Bounds on the magnetization curve of the spin-1/2 Heisenberg antiferromagnet on the frustrated bilayer honeycomb lattice, J = (1/2, 1, 1/2)

Spins 1/2 sit on the infinite frustrated bilayer honeycomb lattice. Its 2D cell has four sites (A1 to A4), and A4(−1,0) is A4 shifted by (−1,0) cells. Each cell's 14 bonds form three symmetry classes:
class 1, J₁ = 1/2: A1–A4, A1–A4(−1,0), A1–A4(0,−1), A2–A3, A2–A3(1,0), A2–A3(0,1) (in a layer, making separate nets)
class 2, J₂ = 1: A1–A3, A2–A4 (rungs, making dimers)
class 3, J₃ = 1/2: A1–A2, A1–A2(−1,0), A1–A2(0,−1), A3–A4, A3–A4(−1,0), A3–A4(0,−1) (diagonals between the layers, making separate nets)
H = Σ J Sᵢ·Sⱼ − h Σ Sᶻᵢ counts each bond once, with ħ = 1. Bound the ground-state energy per site e at every h ≥ 0, and the field h* at which all spins become polarized.

Decimal bounds and ranges are rounded outwards (lower ends down, upper ends up). Gaps come from the rounded bounds.

Let c₁, c₂, c₃ be the mean of ⟨S·S⟩ over each class, and m that of ⟨Sᶻ⟩. Then e = (3/4)c₁ + (1/2)c₂ + (3/4)c₃ − hm. A piece with total spin T has Tᶻ ≤ T, so any rising line under its levels, plotted against T, is an operator inequality in Tᶻ. Averaged over the piece's symmetry copies, it holds for these means in any state. S₁, S₂, … are a piece's spins as listed, and a sum of spins shares its letter with its quantum number.

The bond A1–A4 has levels −3/4, 1/4 at T = 0, 1, so c₁ ≥ max[−3/4, 2m − 3/4].
The bond A1–A3 likewise gives c₂ ≥ max[−3/4, 2m − 3/4].
The bond A1–A2 likewise gives c₃ ≥ max[−3/4, 2m − 3/4].
(a) On the triangle {A1, A2, A3}, T = S₁+S₂+S₃ gives S₁·S₂ + S₁·S₃ + S₂·S₃ = (1/2)T(T+1) − 9/8. Its lowest level for each T is −3/4, 3/4 at T = 1/2, 3/2, and Tᶻ averages to 3m. So
  c₁ + c₂ + c₃ ≥ max[−3/4, (9/2)m − 3/2].
(b) On the 5-site piece {A1, A3, A2(−1,0), A2, A4}, K = S₄+S₅, L = S₃+K, M = S₂+L and T = S₁+M give S₁·M + 2S₂·L + 2S₄·S₅ = (1/2)T(T+1) + (1/2)M(M+1) − L(L+1) + K(K+1) − 21/8. Its lowest level for each T is −3, −3/2, 3 at T = 1/2, 3/2, 5/2, and Tᶻ averages to 5m. So
  5c₁ + 3c₂ + 4c₃ ≥ max[−3, (15/2)m − 15/4, (45/2)m − 33/4].

Minimizing e under these, with c₁ ≤ 1/4, c₂ ≤ 1/4, c₃ ≤ 1/4 and |m| ≤ 1/2, gives a broken line:
h | optimal c₁, c₂, c₃ | optimal m | e ≥
0 to 1/4 | 0, 0, −3/4 | 0 | −9/16
1/4 to 19/16 | −1/10, −1/10, −11/20 | 1/10 | −43/80 − (1/10)h
19/16 to 7/4 | 1/12, −5/12, −5/12 | 1/6 | −11/24 − (1/6)h
7/4 to 13/4 | −1/4, 1/8, −1/4 | 1/4 | −5/16 − (1/4)h
above 13/4 | 1/4, 1/4, 1/4 | 1/2 | 1/2 − (1/2)h
As e is concave in h, and its slope is at least −1/2, only the corners need proof, each by a positive combination of the inequalities:
  h = 0: e = (1/8)c₃ + (1/8)(c₁ + c₂ + c₃) + (1/8)(5c₁ + 3c₂ + 4c₃) ≥ −3/32 − 3/32 − 3/8 = −9/16
  h = 1/4: e = (1/8)(c₃ − 2m) + (1/8)(c₁ + c₂ + c₃) + (1/8)(5c₁ + 3c₂ + 4c₃) ≥ −3/32 − 3/32 − 3/8 = −9/16
  h = 19/16: e = (1/8)(c₃ − 2m) + (1/8)(c₁ + c₂ + c₃) + (1/16)(10c₁ + 6c₂ + 8c₃ − 15m) ≥ −3/32 − 3/32 − 15/32 = −21/32
  h = 7/4: e = (1/8)(c₃ − 2m) + (1/16)(2c₁ + 2c₂ + 2c₃ − 9m) + (1/16)(10c₁ + 6c₂ + 8c₃ − 15m) ≥ −3/32 − 3/16 − 15/32 = −3/4
  h = 13/4: e = (1/4)(c₁ − 2m) + (1/4)(c₃ − 2m) + (1/4)(2c₁ + 2c₂ + 2c₃ − 9m) ≥ −3/16 − 3/16 − 3/4 = −9/8

Trial states give upper bounds. In the cone state the spins have azimuth 0° at A1, 180° at A2, 0° at A3, 180° at A4 in every cell, and one polar angle θ. So e ≤ −(1/4) sin²θ + (1/2) cos²θ − (1/2)h cos θ, which is least at cos θ = (1/3)h, up to 1.
State 1 has each class-2 bond at its lowest level with T = Tᶻ = 0: c₁ = 0, c₂ = −3/4, c₃ = 0 and m = 0, so e ≤ −3/8.
State 2 has all spins up: c₁ = 1/4, c₂ = 1/4, c₃ = 1/4 and m = 1/2, so e ≤ 1/2 − (1/2)h.

The pieces are added one at a time below. Gaps are relative to 0.375, the size of the trial energy at h = 0. The last column is what the inequalities allow once e is at most the trial energy, before that is rounded.
h | e ≥ from bonds | with (a) | with (b) | e ≤ | gap | m over its saturated value
0 | −1.500 | −0.625 | −0.563 | −0.375 (state 1) | 50% | ≤ 0.43
0.5 | −1.500 | −0.688 | −0.588 | −0.375 (state 1) | 57% | ≤ 0.55
1 | −1.500 | −0.750 | −0.638 | −0.375 (state 1) | 70% | ≤ 0.67
1.5 | −1.500 | −0.834 | −0.709 | −0.437 (cone) | 73% | ≤ 0.79
2 | −1.500 | −0.917 | −0.813 | −0.583 (cone) | 61% | 0.02 to 0.87
2.5 | −1.500 | −1.000 | −0.938 | −0.770 (cone) | 45% | 0.18 to 0.95
3 | −1.500 | −1.084 | −1.063 | −1.000 (state 2) | 17% | 0.40 to 1.00

Above h = 13/4 the lower bound equals the polarized state's energy, so h* ≤ 13/4. The cone is lower than that state up to h = 3. So 3.000 ≤ h* ≤ 3.250.